Three strictly correlated electrons in a dot of 16 squares

In the continuous plane, the density ρ is constant on unit squares, listed with their lowest corners: A (0,0) 0.1, B (2,0) 0.15, C (0,1) 0.15, D (1,1) 0.1, E (2,1) 0.1, F (3,1) 0.05, G (4,1) 0.05, H (0,2) 0.3, J (1,2) 0.3, K (2,2) 0.25, L (3,2) 0.2, M (4,2) 0.2, P (1,3) 0.2, Q (2,3) 0.25, R (3,3) 0.3, Y (4,3) 0.3. Pairs at distance d repel with w = 1/d. V is the least mean repulsion of any plan, a joint distribution of the 3 positions with density ρ.

Bounds on V are rounded outwards (lower ones down, upper ones up). Gaps come from the printed numbers.

With ∫rρ = (7.45, 7.6) and ∫r²ρ = 46.300, the mean d² of a pair is at most (46.300 − 113.263/3) ≈ 8.546, which would need a fixed centre of mass. As w is falling and convex in d², V ≥ 1.026.

A plan on cell centres becomes a continuous one, with the same distances, when all particles slide together across their cells. This one gives V ≤ 1.208:
probability | cells | d² | repulsion, rounded
0.1 | ALP | 13, 10, 5 | 0.277 + 0.316 + 0.447 = 1.040
0.15 | BJR | 5, 10, 5 | 0.447 + 0.316 + 0.447 = 1.210
0.05 | CLP | 10, 5, 5 | 0.316 + 0.447 + 0.447 = 1.210
0.05 | CLQ | 10, 8, 2 | 0.316 + 0.354 + 0.707 = 1.377
0.05 | CMQ | 17, 8, 5 | 0.243 + 0.354 + 0.447 = 1.044
0.1 | DMQ | 10, 5, 5 | 0.316 + 0.447 + 0.447 = 1.210
0.05 | EHR | 5, 5, 10 | 0.447 + 0.447 + 0.316 = 1.210
0.05 | EPY | 5, 8, 9 | 0.447 + 0.354 + 0.333 = 1.134
0.05 | FJR | 5, 4, 5 | 0.447 + 0.500 + 0.447 = 1.394
0.05 | GJR | 10, 5, 5 | 0.316 + 0.447 + 0.447 = 1.210
0.25 | HKY | 4, 17, 5 | 0.500 + 0.243 + 0.447 = 1.190
0.05 | JMQ | 9, 2, 5 | 0.333 + 0.707 + 0.447 = 1.487

For a lower bound, take any plan and round each coordinate up or down at random, independently and without bias, to a mesh of spacing h. That adds a variance of h²/6 on average, so if w″ ≤ κ the repulsion rises by at most κh²/6 for each pair and axis, or κh² in all. Lowering 1/d to (3c² − d²)/(2c³) for d < c makes κ = 2/c³. Whatever the plan, each cell's weight goes equally to its corners, giving node occupations m. So for any potential u on the nodes, the rounded plan costs at least the mesh bound, Σmu + min(repulsion − Σu), minimized over all their configurations. For h = 1 and c = 2.6, with an optimal u rounded:
y = 0, x = 0, 1, 2, 3: m = 0.025, 0.025, 0.0375, 0.0375; u = 0, 0.075, 0.099, 0.099
y = 1, x = 0, 1, 2, 3, 4, 5: m = 0.0625, 0.0875, 0.0875, 0.075, 0.025, 0.0125; u = 0.086, 0.211, 0.294, 0.252, 0.173, 0.061
y = 2, x = 0, 1, 2, 3, 4, 5: m = 0.1125, 0.2125, 0.1875, 0.15, 0.125, 0.0625; u = 0.163, 0.347, 0.449, 0.445, 0.309, 0.145
y = 3, x = 0, 1, 2, 3, 4, 5: m = 0.075, 0.2, 0.25, 0.25, 0.25, 0.125; u = 0.165, 0.351, 0.464, 0.457, 0.346, 0.154
y = 4, x = 1, 2, 3, 4, 5: m = 0.05, 0.1125, 0.1375, 0.15, 0.075; u = 0.215, 0.335, 0.335, 0.252, 0.098
Rounded down, Σmu is 0.9317 and the minimum is 0.1300, with particles at (1, 0), (2, 3) and (4, 3).

Finer meshes, with upper bounds from sliding plans across cells of side h (the best of which stands for V in gap/V), give
h | nodes | c | mesh bound | κh², rounded up | V ≥ | V ≤ | gap/V | time
1 | 27 | 2.6 | 1.061 | 0.114 | 0.947 | 1.208 | 23% | 0.03 s
1/2 | 85 | 2.3 | 1.118 | 0.042 | 1.076 | 1.169 | 8.0% | 0.1 s
1/3 | 175 | 2.2 | 1.131 | 0.021 | 1.110 | 1.160 | 4.3% | 0.6 s
1/4 | 297 | 2.2 | 1.133 | 0.012 | 1.121 | 1.157 | 3.1% | 3 s

Averages over the finest plan (uncertified):
one electron in | the others' centre | nearest neighbour
A, around (0.5, 0.5) | (2.8, 2.9) | 2.8
B, around (2.5, 0.5) | (2.4, 3.1) | 2.6
C, around (0.5, 1.5) | (3.2, 2.9) | 2.5
D, around (1.5, 1.5) | (3.1, 3.1) | 2.3
E, around (2.5, 1.5) | (2.4, 3.3) | 2.2
F, around (3.5, 1.5) | (2.2, 3.1) | 2.3
G, around (4.5, 1.5) | (2.2, 2.9) | 2.6
H, around (0.5, 2.5) | (3.5, 2.9) | 2.3
J, around (1.5, 2.5) | (3.2, 2.3) | 2.1
K, around (2.5, 2.5) | (2.4, 2.9) | 2.2
L, around (3.5, 2.5) | (1.7, 2.5) | 2.1
M, around (4.5, 2.5) | (1.7, 2.5) | 2.4
P, around (1.5, 3.5) | (2.8, 2.0) | 2.2
Q, around (2.5, 3.5) | (2.7, 2.0) | 2.1
R, around (3.5, 3.5) | (1.8, 1.8) | 2.2
Y, around (4.5, 3.5) | (1.6, 2.4) | 2.3